Bound states of a network with four attractive vertices and one lead

The wires are AC, BC, BE, FH, GI, HI of length 1; AB, CD, EF, EG of length 3. A half-infinite lead starts at F. A continuous ψ has the energy ∫ψ′² + Σαψ(vertex)², with α = −2 at C and H; α = −1 at G and I; α = 0 at B, D and E; α = 1 at A and F. Count the levels λ = −κ² below the continuum, and bound them.

Bounds on λ and κ are rounded outwards (lower ones down, upper ones up), and for the supersolution κ coth κℓ is rounded down and κ/sinh κℓ up. Percentages and factors come from the printed bounds, and are rounded up.

For given vertex values, named after the vertices, the least energy is approached with ψ linear on the wires and nearly constant on the leads:

7A²/3 + 7B²/3 + C²/3 + D²/3 + 5E²/3 + 7F²/3 + G²/3 + I² − 2AB/3 − 2AC − 2BC − 2BE − 2CD/3 − 2EF/3 − 2EG/3 − 2FH − 2GI − 2HI
= (1/3)(D − C)² + (7/3)(A − B/7 − 3C/7)² − (3/7)(C + 8B/3)² + (16/3)(B − 3E/16)² + (71/48)(E − 16F/71 − 16G/71)² + (481/213)(F − 16G/481 − 213H/481)² + (123/481)(G − 16H/123 − 481I/123)² − (55/123)(H + 139I/55)² − (3/55)I².

With three negative squares, there are exactly three negative levels.

Cutting every wire at its midpoint lowers all levels, and forcing ψ = 0 at a vertex's neighbours raises the lowest. Either way, each attractive vertex is left at the centre of a star, whose κ solves one equation.

vertex | cut star | pinned star
C | κ[2 tanh(κ/2) + tanh(3κ/2)] = 2, κ ≤ 1.059 | unbound: Σ1/ℓ = 7/3 ≥ 2
G | κ[tanh(κ/2) + tanh(3κ/2)] = 1, κ ≤ 0.816 | unbound: Σ1/ℓ = 4/3 ≥ 1
H | κ[2 tanh(κ/2)] = 2, κ ≤ 1.544 | unbound: Σ1/ℓ = 2 ≥ 2
I | κ[2 tanh(κ/2)] = 1, κ ≤ 1.044 | unbound: Σ1/ℓ = 2 ≥ 1

So λ₁ ≥ −2.39. No pinned star binds, though the network does.

For given vertex values, the least energy plus κ²∫ψ² is a quadratic form. Its matrix Q has the diagonal α + κ×(leads) + Σκ coth κℓ and the off-diagonals −κ/sinh κℓ. At κ = 1.08, (κ coth κℓ, κ/sinh κℓ) is (1.361, 0.830) for ℓ = 1; (1.083, 0.085) for ℓ = 3. Rounded down and applied to (1, 1, 1, 1, 1, 10, 21, 53, 36), Q gives

A: 3.444×1 − 0.085×1 − 0.830×1 = 2.529
B: 3.805×1 − 0.085×1 − 0.830×(1 + 1) = 2.06
C: 1.805×1 − 0.830×(1 + 1) − 0.085×1 = 0.06
D: 1.083×1 − 0.085×1 = 0.998
E: 3.527×1 − 0.830×1 − 0.085×(10 + 21) = 0.062
F: 4.524×10 − 0.085×1 − 0.830×53 = 1.165
G: 1.444×21 − 0.085×1 − 0.830×36 = 0.359
H: 0.722×53 − 0.830×(10 + 36) = 0.086
I: 1.722×36 − 0.830×(21 + 53) = 0.572

Such a positive vector with no negative row (a supersolution) makes Q positive semidefinite, so λ₁ ≥ −1.1664. In general Q has one negative pivot for each level below −κ². Take the pivots from A to I.

At κ = 1.073 they are 3.43, 3.79, 1.40, 1.07, 3.30, 4.50, 1.43, 0.561, 0.00018, and at 1.072 the negative one is I's −0.0059, so −1.1514 ≤ λ₁ ≤ −1.1491.
At κ = 0.577 they are 2.72, 2.82, 0.133, 0.280, 0.075, 2.70, −0.0060, 7.12, 7.42, and at 0.576 the negative ones are E's −0.020 and H's −0.017, so −0.3330 ≤ λ₂ ≤ −0.3317.
At κ = 0.0301 they are 2.33, 2.29, −0.664, 0.501, 1.48, 2.29, 0.257, −0.440, 0.00017, and at 0.03 the negative ones are C's −0.66, H's −0.44 and I's −9.2×10⁻⁵, so −0.0009061 ≤ λ₃ ≤ −0.0009000.

Against those upper bounds, κ² of the deepest cut stars overstates the binding energies by at most a factor of 2.1, a factor of 3.4 and a factor of 1212, and the supersolution, with κ set just above the numerical ground state's, overstates the first by at most 1.6%.